How small can Fe¹²⁺ be?

Fe¹²⁺ (silicon-like iron) has 14 electrons and a fixed nucleus, with H = Σᵢ(−½∇ᵢ² − 26/rᵢ) + W (continuum, nonrelativistic, atomic units), where W sums 1/rᵢⱼ over 91 pairs. What do bounds on energies prove about ⟨Σrᵢ⟩, ⟨Σrᵢ²⟩ and ⟨Σ1/rᵢ²⟩ in an exact ground state, of energy E?

Bounds are rounded outwards (lower ones down, upper ones up), as are the two percentages that pin ⟨Σ1/rᵢ²⟩. The gap and percentages come from the printed numbers.

The Hartree–Fock determinant [Ne] 3s² 3p² ³P gives E ≤ −1201.4. So for an observable A and any number t, a lower bound L on H + tA gives, in the ground state, t⟨A⟩ ≥ L − E ≥ L + 1201.4. Smearing the 14 electrons to Gaussians of width s lowers their repulsion, and their difference from a screening charge (charges q shaped like exp(−r²/a²)) has a positive Coulomb energy. Dropping that square gives Onsager's inequality W ≥ Σᵢu(rᵢ) − D, with u(r) = maxₛ[Σq erf(r/√(a² + s²))/r − 1/(√(2π)s)] and D = ΣΣqq′/√(π(a² + a′²)). That leaves independent electrons, whose lowest levels we add up. At t = 0, (q, a) = (2, 0.062), (6.8, 0.2), (5.1, 0.58) gives D ≤ 292.67 (the unrounded sum of self-energies near 25.7, 92.2, 17.9 and cross terms near 73.3, 19.7, 63.8). At a few radii, with one term for each Gaussian and the smeared electron's self-energy last, adding the terms as rounded:

r | best s | u(r) | screened charge 26 − ru
0.05 | 0.046 | 25.6 + 36.7 + 9.9 − 8.7 = 63.5 | 22.8
0.1 | 0.063 | 17.8 + 34.0 + 9.8 − 6.3 = 55.3 | 20.5
0.2 | 0.099 | 9.8 + 27.0 + 9.4 − 4.0 = 42.2 | 17.6
0.5 | 0.23 | 3.99 + 13.32 + 7.58 − 1.73 = 23.16 | 14.4
1 | 0.47 | 1.99 + 6.76 + 4.80 − 0.85 = 12.70 | 13.3
2 | 1.0 | 1.00 + 3.38 + 2.51 − 0.40 = 6.49 | 13.0

Lower bounds on the filled levels of −½∇² − 26/r + u are 1s² −276.11, 2s² −44.98, 2p⁶ −41.38, 3s² −14.85, 3p² −13.67, so E ≥ −947.50 − 292.67 ≥ −1240.2. That gap, 38.8 or 3.2% of the upper bound's size, gets divided by t, so t can't be small, while a large t distorts the atom.

The virial theorem puts the kinetic energy at T ≤ 1240.2. Hardy's inequality gives ⟨Σ1/rᵢ²⟩ ≤ 8T ≤ 9922. Filling oscillator shells, 2 × 1.5 + 6 × 2.5 + 6 × 3.5 = 39, gives ⟨Σrᵢ²⟩ ≥ 39²/2T ≥ 0.61. Filling hydrogenic ones gives ⟨Σ1/rᵢ⟩ ≤ 2√((2/2 + 8/8 + 4/18)T) ≤ 105, so ⟨Σrᵢ⟩ ≥ 14²/105 ≥ 1.86. Adding tA to the one-electron potential, and refitting the screening, gives, around the best t:

A | t | L | ⟨A⟩
Σ1/rᵢ² | −0.02 | −1311.5 | ≤ 5505
Σ1/rᵢ² | −0.05 | −1452.9 | ≤ 5030
Σ1/rᵢ² | −0.1 | −1929.8 | ≤ 7284
Σ1/rᵢ² | 0.03 | −1154.5 | ≥ 1563
Σ1/rᵢ² | 0.07 | −1066.0 | ≥ 1934
Σ1/rᵢ² | 0.15 | −940.6 | ≥ 1738
Σrᵢ | 30 | −1111.5 | ≥ 2.99
Σrᵢ | 70 | −969.3 | ≥ 3.31
Σrᵢ | 150 | −718.8 | ≥ 3.21
Σrᵢ² | 50 | −1152.6 | ≥ 0.97
Σrᵢ² | 100 | −1095.4 | ≥ 1.06
Σrᵢ² | 200 | −1000.5 | ≥ 1.00

With the term 100r², (q, a) = (1.7, 0.059), (6, 0.18), (6.2, 0.33) gives D ≤ 353.71 and, per electron, the lower bounds 1s² −269.14, 2s² −33.08, 2p⁶ −30.72, 3d⁴ 11.79, so H + tA ≥ −741.60 − 353.71 ≥ −1095.4. Hence ⟨Σrᵢ²⟩ ≥ (−1095.4 + 1201.4)/100 ≥ 1.06. Compared with t = 0, this filling has 4 more in 3d, with 2 fewer in 3s and 2 fewer in 3p.

With the term 70r, (q, a) = (1.8, 0.058), (6.4, 0.18), (5.8, 0.34) gives D ≤ 364.31 and, per electron, the lower bounds 1s² −263.63, 2s² −22.35, 2p⁶ −20.65, 3d⁴ 22.72, so H + tA ≥ −604.98 − 364.31 ≥ −969.3. Hence ⟨Σrᵢ⟩ ≥ (−969.3 + 1201.4)/70 ≥ 3.31.

The term −0.05/r² lowers the effective l of s states to √(¼ − 0.1) − ½ = −0.11. Then (q, a) = (1.9, 0.052), (6.6, 0.18), (5.5, 0.54) gives D ≤ 315.81 and, per electron, the lower bounds 1s² −360.88, 2s² −51.63, 2p⁶ −42.08, 3s² −16.05, 3p² −13.70, so H + tA ≥ −1137.00 − 315.81 ≥ −1452.9. Hence ⟨Σ1/rᵢ²⟩ ≤ (−1452.9 + 1201.4)/(−0.05) ≤ 5030.

For comparison, per electron in the determinant's (not canonical) orbitals:

subshell | ⟨1/r²⟩ | ⟨r⟩ | ⟨r²⟩
1s | 1311 | 0.0591 | 0.00468
2s | 125 | 0.267 | 0.0838
2p | 40.7 | 0.234 | 0.0669
3s | 24.8 | 0.710 | 0.572
3p | 8.00 | 0.705 | 0.571
sum over all 14 | 3182 | 4.89 | 2.86

So ⟨Σ1/rᵢ²⟩, of which 1s supplies 82%, is pinned between 60% and 159% of the determinant's value. The bound on ⟨Σrᵢ⟩ reaches 68% (from T alone, 38%), and that on ⟨Σrᵢ²⟩, of which 3s supplies 40%, reaches 37% (from T alone, 21%). Neither gets an upper bound, since for t < 0 the energy is unbounded below.